Free fermions in disguise: an open chain of seven spins with multi-spin terms

Each site has a spin ½ with Pauli matrices X, Y, Z, and a string is a product of these. Enclose the lowest eigenvalue E₀ of
  (a) H = −X₁ − Z₁X₂ − Z₂X₃ − 2Z₂Z₃X₄ − 2Z₃Z₄X₅ − 2Z₅X₆ − Z₅Z₆X₇
  (b) H = −2X₁ − Z₁X₂ − Z₂X₃ − 2Z₂Z₃X₄ − 2Z₃Z₄X₅ − 2Z₅X₆ − Z₅Z₆X₇
  (c) H = −2X₁ − 2Z₁X₂ − Z₂X₃ − Z₂Z₃X₄ − 2Z₃Z₄X₅ − 2Z₅X₆ − Z₅Z₆X₇
  (d) H = −2X₁ − 2Z₁X₂ − Z₂X₃ − 2Z₂Z₃X₄ − 2Z₃Z₄X₅ − 2Z₅X₆ − 2Z₅Z₆X₇

Bounds, including intermediate ones, are rounded outwards (lower ones down, upper ones up). Percentages come from the rounded numbers as printed.

(a) A sum Σ aP of mutually anticommuting strings squares to Σ a², so it is at least −√(Σ a²). Splitting the terms into such groups,
  −Z₁X₂ − Z₂X₃ − 2Z₂Z₃X₄ ≥ −√(1 + 1 + 4) = −√6
  −2Z₃Z₄X₅ − 2Z₅X₆ − Z₅Z₆X₇ ≥ −√(4 + 4 + 1) = −3
  −X₁ ≥ −1
and E₀ ≥ −4 − √6 ≥ −6.4495.

Among earlier terms, the j-th anticommutes with just those from number k on, where k = 1, 2, 2, 3, 5, 5 for j = 2 to 7. As k never falls, the anticommutation graph is a unit interval graph, with no claw and no chordless cycle beyond triangles. By the theorem of Fendley and of Elman, Chapman and Flammia, the levels are then all the sums Σ ±ε, where the 1/ε² are the roots of Q(u), the sum over commuting subsets of terms of Π(−u·coefficient²). Let Qⱼ be Q for the first j terms. A subset either omits the j-th term or omits its neighbours. From Q₀ = 1,
  Q₁ = Q₀ − uQ₀ = 1 − u
  Q₂ = Q₁ − uQ₀ = 1 − 2u
  Q₃ = Q₂ − uQ₁ = 1 − 3u + u²
  Q₄ = Q₃ − 4uQ₁ = 1 − 7u + 5u²
  Q₅ = Q₄ − 4uQ₂ = 1 − 11u + 13u²
  Q₆ = Q₅ − 4uQ₄ = 1 − 15u + 41u² − 20u³
  Q₇ = Q₆ − uQ₄ = 1 − 16u + 48u² − 25u³
So x = ε² is a root of x³ − 16x² + 48x − 25:
  0.81 < ε < 0.82, where it goes from about −0.11 to 0.35
  1.75 < ε < 1.76, where it goes from about 0.66 to −0.12
  3.49 < ε < 3.5, where it goes from about −7.1 to 0.27

Hence E₀ ≥ −0.82 − 1.76 − 3.5 = −6.08 and E₀ ≤ −6.050, with a gap of at least 1.62 to the next distinct level. Numerically (uncertified) E₀ ≈ −6.0706, so the first bound was 6.2% too low.

(b) Grouping the terms,
  −Z₁X₂ − Z₂X₃ − 2Z₂Z₃X₄ ≥ −√(1 + 1 + 4) = −√6
  −2Z₃Z₄X₅ − 2Z₅X₆ − Z₅Z₆X₇ ≥ −√(4 + 4 + 1) = −3
  −2X₁ ≥ −2
and E₀ ≥ −5 − √6 ≥ −7.4495.

From Q₀ = 1,
  Q₁ = Q₀ − 4uQ₀ = 1 − 4u
  Q₂ = Q₁ − uQ₀ = 1 − 5u
  Q₃ = Q₂ − uQ₁ = 1 − 6u + 4u²
  Q₄ = Q₃ − 4uQ₁ = 1 − 10u + 20u²
  Q₅ = Q₄ − 4uQ₂ = 1 − 14u + 40u²
  Q₆ = Q₅ − 4uQ₄ = 1 − 18u + 80u² − 80u³
  Q₇ = Q₆ − uQ₄ = 1 − 19u + 90u² − 100u³
So x = ε² is a root of x³ − 19x² + 90x − 100 = (x − 5)(x² − 14x + 20):
  ε² = 5, so ε = √5
  ε² = 7 − √29, so 1.27 < ε < 1.271
  ε² = 7 + √29, so 3.519 < ε < 3.52

Hence E₀ ≥ −1.271 − √5 − 3.52 = −4791/1000 − √5 ≥ −7.028 and E₀ ≤ −7.025, with a gap of at least 2.54 to the next distinct level. Numerically E₀ ≈ −7.0261, so the first bound was 6.0% too low.

(c) Grouping the terms,
  −2X₁ − 2Z₁X₂ ≥ −√(4 + 4) = −2√2
  −Z₂X₃ − Z₂Z₃X₄ ≥ −√(1 + 1) = −√2
  −2Z₃Z₄X₅ − 2Z₅X₆ − Z₅Z₆X₇ ≥ −√(4 + 4 + 1) = −3
and E₀ ≥ −3 − 3√2 ≥ −7.2427.

From Q₀ = 1,
  Q₁ = Q₀ − 4uQ₀ = 1 − 4u
  Q₂ = Q₁ − 4uQ₀ = 1 − 8u
  Q₃ = Q₂ − uQ₁ = 1 − 9u + 4u²
  Q₄ = Q₃ − uQ₁ = 1 − 10u + 8u²
  Q₅ = Q₄ − 4uQ₂ = 1 − 14u + 40u²
  Q₆ = Q₅ − 4uQ₄ = 1 − 18u + 80u² − 32u³
  Q₇ = Q₆ − uQ₄ = 1 − 19u + 90u² − 40u³
So x = ε² is a root of x³ − 19x² + 90x − 40:
  0.7 < ε < 0.71, where it goes from about −0.34 to 0.67
  2.65 < ε < 2.66, where it goes from about 1.3 to −0.18
  3.38 < ε < 3.39, where it goes from about −0.55 to 2.7

Hence E₀ ≥ −0.71 − 2.66 − 3.39 = −6.76 and E₀ ≤ −6.730, with a gap of at least 1.4 to the next distinct level. Numerically E₀ ≈ −6.7439, so the first bound was 7.4% too low.

(d) Grouping the terms,
  −2Z₁X₂ − Z₂X₃ − 2Z₂Z₃X₄ ≥ −√(4 + 1 + 4) = −3
  −2Z₃Z₄X₅ − 2Z₅X₆ − 2Z₅Z₆X₇ ≥ −√(4 + 4 + 4) = −2√3
  −2X₁ ≥ −2
and E₀ ≥ −5 − 2√3 ≥ −8.4642.

From Q₀ = 1,
  Q₁ = Q₀ − 4uQ₀ = 1 − 4u
  Q₂ = Q₁ − 4uQ₀ = 1 − 8u
  Q₃ = Q₂ − uQ₁ = 1 − 9u + 4u²
  Q₄ = Q₃ − 4uQ₁ = 1 − 13u + 20u²
  Q₅ = Q₄ − 4uQ₂ = 1 − 17u + 52u²
  Q₆ = Q₅ − 4uQ₄ = 1 − 21u + 104u² − 80u³
  Q₇ = Q₆ − 4uQ₄ = 1 − 25u + 156u² − 160u³
So x = ε² is a root of x³ − 25x² + 156x − 160 = (x − 8)(x² − 17x + 20):
  ε² = 8, so ε = 2√2
  ε² = 17/2 − √209/2, so 1.127 < ε < 1.128
  ε² = 17/2 + √209/2, so 3.965 < ε < 3.966

Hence E₀ ≥ −1.128 − 2√2 − 3.966 = −2547/500 − 2√2 ≥ −7.923 and E₀ ≤ −7.920, with a gap of at least 2.254 to the next distinct level. Numerically E₀ ≈ −7.9220, so the first bound was 6.8% too low.